Quantum Max Cut on a triangulated polyhedron with 10 vertices

On 10 qubits, hᵢⱼ = (1 − SWAPᵢⱼ)/2 projects on a singlet. Bound the top eigenvalue λ of Σ hᵢⱼ over the 24 edges 1–2, 1–4, 1–6, 1–10, 2–3, 2–4, 2–10, 3–4, 3–9, 3–10, 4–5, 4–6, 4–9, 5–6, 5–7, 5–9, 6–7, 6–8, 6–10, 7–8, 7–9, 8–9, 8–10, 9–10.

Bounds are rounded outwards (lower ones down, upper ones up). Percentages come from the printed bounds, and the share of λ that the matching achieves is rounded down.

Any state's score bounds λ from below. A maximum cut, {1,4,7,9,10} | {2,3,5,6,8}, misses 1–4, 1–10, 2–3, 4–9, 5–6, 6–8, 7–9, 9–10, and scores 16/2 as a product state. Singlets on the matching 1–10, 2–4, 3–9, 5–7, 6–8 leave 1/4 on the other edges, and score 5 + 19/4 = 9.75.

From above, a star of d edges has Σh ≤ (d+1)/2, so the positive parts of 2⟨h⟩ − 1 form a fractional matching. Its dual, yᵢ + yⱼ ≥ 1 with y = 1/2 on every vertex, gives λ ≤ (24 + 5)/2 = 14.5.

Squares of Hermitian operators are nonnegative, and expand by h² = h and {hᵢⱼ, hᵢₖ} = (hᵢⱼ + hᵢₖ − hⱼₖ)/2. Images are under the 8 symmetries generated by (4 10)(5 8), (1 3)(6 9) and (1 5)(2 7)(3 8)(4 6)(9 10).
  (3 − 2(h₁,₂ + h₁,₄ + h₂,₄))² = 9 − 6(h₁,₂ + h₁,₄ + h₂,₄), weight 1, 8 images
  (3 − 2(h₁,₄ + h₁,₆ + h₄,₆))² = 9 − 6(h₁,₄ + h₁,₆ + h₄,₆), weight 1, 8 images
The weighted sum is ≥ 0, with constant 8×9 + 8×9 = 144. Each coefficient of −h should reach 12:
  1–2, 2–3, 5–7, 7–8: 2×6 = 12
  8 edges like 1–4: 2×6 = 12
  1–6, 3–9, 4–5, 8–10: 2×6 = 12
  2–4, 2–10, 6–7, 7–9: 2×6 = 12
  4–6, 4–9, 6–10, 9–10: 2×6 = 12
So λ ≤ 144/12 = 12.

Diagonalization certifies 11.23261 ≤ λ ≤ 11.23262. Measured from the lower end, the stars are 29% off and these squares 6.8%. At level k of a hierarchy, a semidefinite program finds the best sum of squares of degree-k polynomials in Paulis or swaps:
  Pauli level 1 (12 moments): λ ≤ 15.0001, 34% off
  swap level 1 (121 moments): λ ≤ 11.3663, 1.2% off
  Pauli level 2 (121 moments, 0.1 s): λ ≤ 11.2897, 0.51% off
  swap level 1 plus products of two edges (589 moments, 2 s): λ ≤ 11.23262, <0.001% off

Uncertified ⟨h⟩ at swap level 1 (in brackets, the top eigenstate), for one edge of each symmetry class: 0.62 (0.66) on 1–2, 0.48 (0.49) on 1–4, 0.49 (0.45) on 1–6, 0.37 (0.29) on 2–4, 0.41 (0.42) on 4–6. The relaxation puts 12.030 on the 36 pairs within {1…7,9,10}, where a total spin ≥ 1/2 allows (9 − 1)(9 + 3)/8 = 12. That constraint with its symmetry images gives 11.3581, closing 6% of the gap.

Total spin 5 scores 0. For each lower total spin S, the top eigenvalue, and its bound from swap level 1 with ⟨hS²⟩ = S(S+1)⟨h⟩ imposed:
  S = 4, irrep [9,1], dimension 10 − 1 = 9: x/2 ≈ 4.259, where x³ − 16x² + 75x − 96 = 0; bound 4.260
  S = 3, irrep [8,2], dimension 45 − 10 = 35: 7.487; bound 7.537
  S = 2, irrep [7,3], dimension 120 − 45 = 75: 9.605; bound 9.745
  S = 1, irrep [6,4], dimension 210 − 120 = 90: 10.691; bound 10.976
  S = 0, irrep [5,5], dimension 252 − 210 = 42: 11.233; bound 11.341
Only S = 0 has a bound reaching λ.

By the printed squares alone, the matching achieves 9.75/12 ≥ 81.2% of λ.